Entropy of a three-state model with anisotropic exclusions on the square lattice

Each site of the infinite square lattice is in one of the states a, b, c. Neighbours along x may not form the pairs ac or bb, and neighbours along y may not form the pair ab, in either order. All allowed configurations have weight 1. Bound κ = lim Z^(1/N), where Z sums these weights on a rectangle of N sites with free boundaries. The entropy per site is ln κ.

Bounds are rounded outwards (lower ones down, upper ones up). Gaps and percentages come from the printed numbers.

Let λₙ and μₙ be the growth factors of Z per row on an open strip and on a cylinder, with rows of n sites along y. Building Z column by column instead uses a matrix S that is symmetric, because the weights are mirror symmetric. Rayleigh's principle for S, with half of a strip as trial vector, gives κ^(n−m) ≥ λₙ/λₘ for odd m < n, and tr Sⁿ gives κⁿ ≤ μₙ for even n (Calkin–Wilf).

Each growth factor is the top eigenvalue of a transfer matrix T. Rows equivalent under spatial symmetry form one class. Entry (i, j) sums the weights of all rows of class j that can follow one of class i. Rows that are forbidden, or that nothing can follow, are left out.

Strip of 1, on a, b, c: T = [1 1 0; 1 0 1; 0 1 1], so λ₁ = 2.
Strip of 2, on aa, ac, bb, bc, cc: T = [1 0 1 0 0; 0 1 1 1 0; 1 2 0 0 1; 0 1 0 1 1; 0 0 1 2 1] has the characteristic factor x³ − 3x² − 4x + 10, so λ₂ ≈ 3.2924. Closing it changes nothing, so μ₂ = λ₂.
Strip of 3, on aaa, aac, aca, acb, acc, bbb, bbc, bcb, bcc, cac, cbc, ccc: T = [1 0 0 0 0 1 0 0 0 0 0 0; 0 1 0 0 0 1 1 0 0 0 0 0; 0 0 1 2 0 1 0 1 0 0 0 0; 0 0 1 1 1 0 1 0 1 0 0 0; 0 0 0 1 1 1 1 1 1 0 0 0; 1 2 1 0 2 0 0 0 0 1 0 1; 0 1 0 1 1 0 0 0 1 1 0 1; 0 0 1 0 2 0 0 0 0 0 1 1; 0 0 0 1 1 0 1 0 1 0 1 1; 0 0 0 0 0 1 2 0 0 1 1 0; 0 0 0 0 0 0 0 1 2 1 0 1; 0 0 0 0 0 1 2 1 2 0 1 1] maps (9, 17, 30, 32, 41, 43, 39, 36, 44, 33, 37, 59) to (52, 99, 173, 186, 235, 247, 226, 208, 252, 191, 216, 341), so 252/44 ≤ λ₃ ≤ 216/37. Numerically, λ₃ ≈ 5.7704.
Cylinder of 3, on aaa, aac, acc, bbb, bbc, bcc, ccc: T = [1 0 0 1 0 0 0; 0 1 0 1 1 0 0; 0 0 1 1 2 1 0; 1 3 3 0 0 0 1; 0 1 2 0 0 1 1; 0 0 1 0 1 2 1; 0 0 0 1 3 3 1] maps (5, 9, 18, 22, 18, 20, 31) to (27, 49, 96, 117, 96, 107, 167), so 117/22 ≤ μ₃ ≤ 49/9. Numerically, μ₃ ≈ 5.3527.
Cylinder of 4, on aaaa, aaac, aacc, acac, acbc, accc, bbbb, bbbc, bbcc, bcbc, bccc, cccc: T = [1 0 0 0 0 0 1 0 0 0 0 0; 0 1 0 0 0 0 1 1 0 0 0 0; 0 0 1 0 0 0 1 2 1 0 0 0; 0 0 0 1 2 0 1 2 0 1 0 0; 0 0 0 1 1 1 0 1 2 0 1 0; 0 0 0 0 1 1 1 3 2 1 1 0; 1 4 4 2 0 4 0 0 0 0 0 1; 0 1 2 1 1 3 0 0 0 0 1 1; 0 0 1 0 2 2 0 0 1 0 2 1; 0 0 0 1 0 2 0 0 0 1 2 1; 0 0 0 0 1 1 0 1 2 1 3 1; 0 0 0 0 0 0 1 4 4 2 4 1] maps (19, 35, 68, 89, 98, 147, 157, 132, 139, 118, 165, 259) to (176, 324, 628, 824, 909, 1359, 1456, 1223, 1286, 1090, 1527, 2396), so 628/68 ≤ μ₄ ≤ 909/98. Numerically, μ₄ ≈ 9.2545.

Each eigenvalue lies between a Rayleigh quotient and the largest ratio (Tv)ᵢ/vᵢ of a positive vector (Collatz–Wielandt), and what follows uses those enclosures unrounded, or the exact values. The table takes the best m, and gives the least gap so far in ln κ over the entropy, Δ ≈ 0.554 per site.
n | m | κ ≥ | κ ≤ | gap/Δ | time
2 | 1 | 1.6462 | 1.8145 | 18% | <0.01 s
3 | 1 | 1.6985 | – | 12% | <0.01 s
4 | 3 | 1.7367 | 1.7442 | 0.78% | <0.01 s
5 | 3 | 1.7392 | – | 0.52% | <0.01 s
6 | 5 | 1.74087 | 1.74134 | 0.049% | <0.01 s
7 | 5 | 1.74097 | – | 0.038% | <0.01 s
8 | 7 | 1.741048 | 1.741091 | 0.0045% | 0.06 s
9 | 7 | 1.741052 | – | 0.0040% | 0.06 s
10 | 9 | 1.7410554 | 1.7410608 | 0.00056% | 1 s
11 | 9 | 1.7410556 | – | 0.00054% | 0.8 s
12 | 11 | 1.74105575 | 1.74105656 | 8.4×10⁻⁵% | 11 s

Parity matters here: λ₃/λ₂ = 1.753 exceeds κ. In ln κ, the row n = 4 lies 0.45% of Δ below the best lower bound and 0.33% above the best upper one, whereas the naive λ₄^(1/4) = 1.779 lies 3.9% above the upper. Strips and cylinders with rows along x give 1.7406 ≤ κ ≤ 1.7431 up to n = 8.

Altogether 0.55449168 ≤ ln κ ≤ 0.55449215. Averaging each interaction independently, like Pauling, gives κ ≈ 3 × 7/9 × 2/3 = 1.5556, whose logarithm lies 20% of Δ below the lower bound.